Free energy of the Ising ferromagnet on the Lieb lattice

The infinite Lieb lattice has sites A, B and C in each cell (x,y). The bonds are A–B, A–B(−1,0), A–C, A–C(0,−1) and their translates, where a bare letter means cell 0. Each site has a spin + or −, and δᵢⱼ is 1 for equal spins and 0 otherwise. The Boltzmann weight has a factor 3^δᵢⱼ for each bond. Up to a shift of the energy's zero, that is H = −ΣJσᵢσⱼ with βJ = 0.549. Z sums these weights on a box of N sites with free boundaries. Bound p = lim (ln Z)/N, which is −βf per site.

Bounds are rounded outwards (lower ones down, upper ones up). Gaps and percentages come from the printed numbers.

Give the states +, − independent probabilities (26/27, 1/27) on A; (8/9, 1/9) on B and C. By Gibbs–Bogoliubov, p is at least any state's entropy plus its mean log weight, here 0.2854 + 1.1468 ln 3, so p ≥ 1.5452.

Order the sites by y, then x, then letter, and write the weight as a product of one factor W per site, which depends on that site and on a few earlier ones, its shield. Summing over the last site turns its W into a number R(shield), and so on backwards, so each site multiplies Z by between min R and max R. Moving a positive factor from some sites in one W to their translates in another leaves p unchanged, and can make R more even. Each site is numbered 0, and its shield 1, 2, … is the first k of its list, but always includes those before the semicolon, with which it interacts.
A: B(−1,0), C(0,−1); C(1,−1), C(−1,0), C(2,−1), C(−2,0), C(3,−1), C(−3,0), C(4,−1), C(−4,0), C(5,−1)
B: A; C(1,−1), C(2,−1), C(3,−1), C(−1,0), C(4,−1), C(−2,0), C(5,−1), C(−3,0), C(6,−1), C(−4,0)
C: A; C(−1,0), C(−2,0), B, C(1,−1), C(2,−1), C(−3,0), C(3,−1), C(−4,0), C(4,−1), C(−5,0)
Shield states are listed up to reversing all spins.

With nothing moved, only the sites that interact with site 0 matter.
A: W = 3^(δ₀₁ + δ₀₂), so R(++) = 9 + 1 = 10, R(+−) = 2×3 = 6.
B: W = 3^δ₀₁, and R = 3 + 1 = 4 always.
C: W = 3^δ₀₁, and R = 3 + 1 = 4 always.
Hence 6 × 4 × 4 ≤ e^(3p) ≤ 10 × 4 × 4, and 1.521 ≤ p ≤ 1.692.

At k = 2, move factors from 1,2 of A to 0,2 of B.
A: W = 3^(δ₀₁ + δ₀₂) · (3/5)^δ₁₂, and R = 27/5 + 3/5 = 6 always.
B: W = 3^δ₀₁ · (5/3)^δ₀₂, so R(++) = 5 + 1 = 6, R(+−) = 3 + 5/3 = 14/3.
C: W = 3^δ₀₁, and R = 3 + 1 = 4 always.
Hence 6 × 14/3 × 4 ≤ e^(3p) ≤ 6 × 6 × 4, and 1.572 ≤ p ≤ 1.657.

At k = 3, move factors from 1,2 of A to 0,2 of B; 1,3 of A to 0,3 of B; 2,3 of A to 2,0 of C and 1,2 of B to 0,3 of A.
A: W = 3^(δ₀₁ + δ₀₂) · (26/43)^δ₁₂ · (21/23)^(δ₁₃ + δ₂₃) · (24/19)^δ₀₃, so R(+++) = 5.7304 + 0.5041 ≈ 6.235, R(++−) = 5.442 + 0.764 = 6.206, R(+−+) = R(+−−) = 3.460 + 2.739 = 6.199.
B: W = 3^δ₀₁ · (43/26)^δ₀₂ · (23/21)^δ₀₃ · (19/24)^δ₁₂, so R(+++) = 4.302 + 0.792 = 5.094, R(++−) = 3.928 + 0.867 = 4.795, R(+−+) = 3.286 + 1.654 = 4.940, R(+−−) = 3.000 + 1.811 = 4.811.
C: W = 3^δ₀₁ · (23/21)^δ₀₂, so R(+++) = R(++−) = 23/7 + 1 = 30/7, R(+−+) = R(+−−) = 3 + 23/21 = 86/21.
Hence, rounding outwards, 6.199 × 4.794 × 86/21 ≤ e^(3p) ≤ 6.235 × 5.094 × 30/7, and 1.600 ≤ p ≤ 1.638.

Next, arbitrary moved factors are optimized for each side separately, the lower one by a local search. The upper bound is then the Markov entropy decomposition, which replaces the entropy per site by that of a site given its shield. Gaps are relative to Δ = p − 1.4256, the gain over uniformly random states, which is 0.193 at the midpoint of the best bounds.
k | shield states | p ≥ | p ≤ | gap/Δ | time
1 | 4 | 1.578 | 1.692 | 59% | 0.1 s
2 | 6 | 1.594 | 1.657 | 33% | 0.1 s
3 | 12 | 1.605 | 1.635 | 16% | 0.1 s
4 | 24 | 1.608 | 1.630 | 11% | 0.2 s
5 | 48 | 1.6148 | 1.6228 | 4.1% | 0.2 s
7 | 192 | 1.6176 | 1.6201 | 1.3% | 0.4 s
9 | 768 | 1.61846 | 1.61921 | 0.39% | 3 s
11 | 3,072 | 1.61871 | 1.61896 | 0.13% | 15 s

Adding C(2,−1) for A, C(−1,0) for B and C(1,−1) for C at k = 5 divides the gap by 2.8, while adding C(−1,0) for A, C(3,−1) for B and B for C at k = 4 removes 27% of it. The Bethe approximation, 1.6173, lies 0.73% of Δ below the best lower bound. At k = 7, the upper bound is 1.692 with nothing moved, no better with one-site factors, 1.6206 with pairs, no better with triples and 1.6201 with four-site factors, as with all factors.

The local distribution that attains the k = 11 upper bound has, uncertified, ⟨δᵢⱼ⟩ = 0.758, against 0.860 in the product state. With the weight 3^(δᵢⱼ) changed to w^(δᵢⱼ), the bounds on p are these.
w | product state ≥ | k = 7 ≥ | k = 7 ≤
3/2 | 0.963 | 0.99067242 | 0.99067312
2 | 1.155 | 1.233787 | 1.233852
5/2 | 1.346 | 1.43940 | 1.44001
3 | 1.545 | 1.6176 | 1.6201
4 | 1.891 | 1.9188 | 1.9281
5 | 2.172 | 2.179 | 2.190
8 | 2.782 | 2.7839 | 2.7855